Building the Kantorovich potential of three electrons on 11 sites of a Lieb lattice

A finite lattice model has three electrons, at most one per site. The sites are A (0,0), B (1,0), C (2,0), D (3,0), E (4,0), F (1,1), G (3,1), H (2,2), J (3,2), K (4,2), L (5,2):

  A B C D E
    F   G
      H J K L

The gate-screened pair energy 120(1/r − 1/√(r² + 9)) is rounded to w = 82, 49, 27, 22, 13, 12, 10, 8, 6, 6, 5, 3 at squared distances r² = 1, 2, 4, 5, 8, 9, 10, 13, 16, 17, 20, 29. The mean occupations are ρ = A 0.1, B 0.25, C 0.5, D 0.3, E 0.1, F 0.4, G 0.15, H 0.35, J 0.1, K 0.25, L 0.5. A plan is a mixture of configurations (lists of occupied sites) with these means, and V is the least mean repulsion of any plan. No quantum state with these occupations has less.

The pair energies are
   B  C  D  E  F  G  H  J  K  L
A 82 27 12  6 49 10 13  8  5  3
B    82 27 12 82 22 22 13  8  5
C       82 27 49 49 27 22 13  8
D          82 22 82 22 27 22 13
E             10 49 13 22 27 22
F                27 49 22 10  6
G                   49 82 49 22
H                      82 27 12
J                         82 27
K                            82

Given any potential u on the sites, call a configuration's repulsion minus its sum of u its net energy. If c is the lowest of the 165 net energies, averaging gives V ≥ c + Σ u_i ρ_i. Start from u = 0. The lowest configurations are ADL, AHL, so V ≥ c = 12 + 3 + 13 = 28.

If every lowest configuration has at most k electrons in a set S, but ρ(S) > k, raising u on S by δ gains δ(ρ(S) − k), until a fuller configuration ties. Each step scans many sets for an S with a large gain. It lists the configurations that are lowest, then one that ties with them soonest and its present net energy. A site written twice counts double, and is raised by 2δ.
1. S = BCDFGHJK has ρ = 2.3 but gets 1 from ADL, AHL. ADK has 2 there, at 39, so δ = 11. Now u = (0, 11, 11, 11, 0, 11, 11, 11, 11, 11, 0), c = 17, V ≥ 42.3.
2. S = CGJ has ρ = 0.75 but gets none from ADK, ADL, AHL, BHL. ACK has 1 there, at 45 − 11 − 11 = 23, so δ = 6. Now u = (0, 11, 17, 11, 0, 11, 17, 11, 17, 11, 0), c = 17, V ≥ 46.8.
3. S = BCF has ρ = 1.15 but gets at most 1 from ACK, ADK, ADL, AHL, BHL, BJL. CFK has 2 there, at 72 − 17 − 11 − 11 = 33, so δ = 16. Now u = (0, 27, 33, 11, 0, 27, 17, 11, 17, 11, 0), c = 1, V ≥ 49.2.
4. S = ABCDEFGH has ρ = 2.15 but gets at most 2 from ACK, BHL, BJL, CFK. BEH has 3 there, at 47 − 27 − 11 = 9, so δ = 8. Now u = (8, 35, 41, 19, 8, 35, 25, 19, 17, 11, 0), c = −15, V ≥ 50.4.
5. S = CDEGJL has ρ = 1.65 but gets 1 from ACK, BEH, BHL, CFK. BEJ has 2 there, at 47 − 35 − 8 − 17 = −13, so δ = 2. Now u = (8, 35, 43, 21, 10, 35, 27, 19, 19, 11, 2), c = −17, V ≥ 51.7.
6. S = ABCDFGH has ρ = 2.05 but gets at most 2 from ACK, BEH, BEJ, BHL, CFK, CFL, CHL, DFL. BDH has 3 there, at 71 − 35 − 21 − 19 = −4, so δ = 13. Now u = (21, 48, 56, 34, 10, 48, 40, 32, 19, 11, 2), c = −43, V ≥ 52.35.
7. S = CDEG has ρ = 1.05 but gets at most 1 from ACK, BDH, BEH, BHL, CFK, CFL, CHL, DFL. ACG has 2 there, at 86 − 21 − 56 − 40 = −31, so δ = 12. Now u = (21, 48, 68, 46, 22, 48, 52, 32, 19, 11, 2), c = −55, V ≥ 52.95.
8. S = J has ρ = 0.1 but gets none from ACG, ACK, BDH, BEH, CEH, CFK, CFL, CHL, DFL. ACJ has 1 there, at 57 − 21 − 68 − 19 = −51, so δ = 4. Now u = (21, 48, 68, 46, 22, 48, 52, 32, 23, 11, 2), c = −55, V ≥ 53.35.
9. S = BCDEGJKL has ρ = 2.15 but gets 2 from ACG, ACJ, ACK, BDH, BEH, CEH, CFK, CFL, CHL, DFL. BGL has 3 there, at 49 − 48 − 52 − 2 = −53, so δ = 2. Now u = (21, 50, 70, 48, 24, 48, 54, 32, 25, 13, 4), c = −59, V ≥ 53.65.
10. S = ADEFGGHHJJKKL has ρ = 3.1 but gets at most 3 from ACG, ACJ, ACK, BDH, BEH, BGL, CEH, CFK, CFL, CHL, DFL. DFK has 4 there, at 54 − 48 − 48 − 13 = −55, so δ = 4. Now u = (25, 50, 70, 52, 28, 52, 62, 40, 33, 21, 8), c = −71, V ≥ 54.05.

The lowest configurations can now be mixed into ρ, and such a plan attains the bound:
probability | configuration | repulsion | sum of u
0.2 | CHL | 27 + 8 + 12 = 47 | 118
0.15 | BGL | 22 + 5 + 22 = 49 | 120
0.15 | CFK | 49 + 13 + 10 = 72 | 143
0.15 | DFL | 22 + 13 + 6 = 41 | 112
0.1 | ACJ | 27 + 8 + 22 = 57 | 128
0.1 | DFK | 22 + 22 + 10 = 54 | 125
0.05 | BDH | 27 + 22 + 22 = 71 | 142
0.05 | BEH | 12 + 22 + 13 = 47 | 118
0.05 | CEH | 27 + 27 + 13 = 67 | 138
Hence V = 0.2·47 + 0.15·49 + 0.15·72 + 0.15·41 + 0.1·57 + 0.1·54 + 0.05·71 + 0.05·47 + 0.05·67 = 54.05, which is 73.17 below the mean field, Σ_{i<j} w_ij ρ_i ρ_j ≈ 127.22. Relative to that 73.17, the gap was 36% initially, 9.9% after step 2, 3.2% after step 5, 0.96% after step 8 and 0.55% after step 9.

Other starting points would have given:
trial potential | u, rounded | lowest | V ≥ | gap
the Hartree potential Σ_{j≠i} w_ij ρ_j | 67, 108, 96, 101, 78, 86, 120, 76, 109, 88, 45 | BDJ | 3.2 | 69%
the Fermi–Amaldi potential, 2/3 of Σ_{j≠i} w_ij ρ_j | 45, 72, 64, 67, 52, 58, 80, 51, 73, 59, 30 | BEJ | 19.9 | 47%
the potential of ρ less the one unit of charge nearest the site (its own first) | 21, 47, 55, 43, 33, 49, 65, 41, 44, 32, 18 | BGL | 41.65 | 17%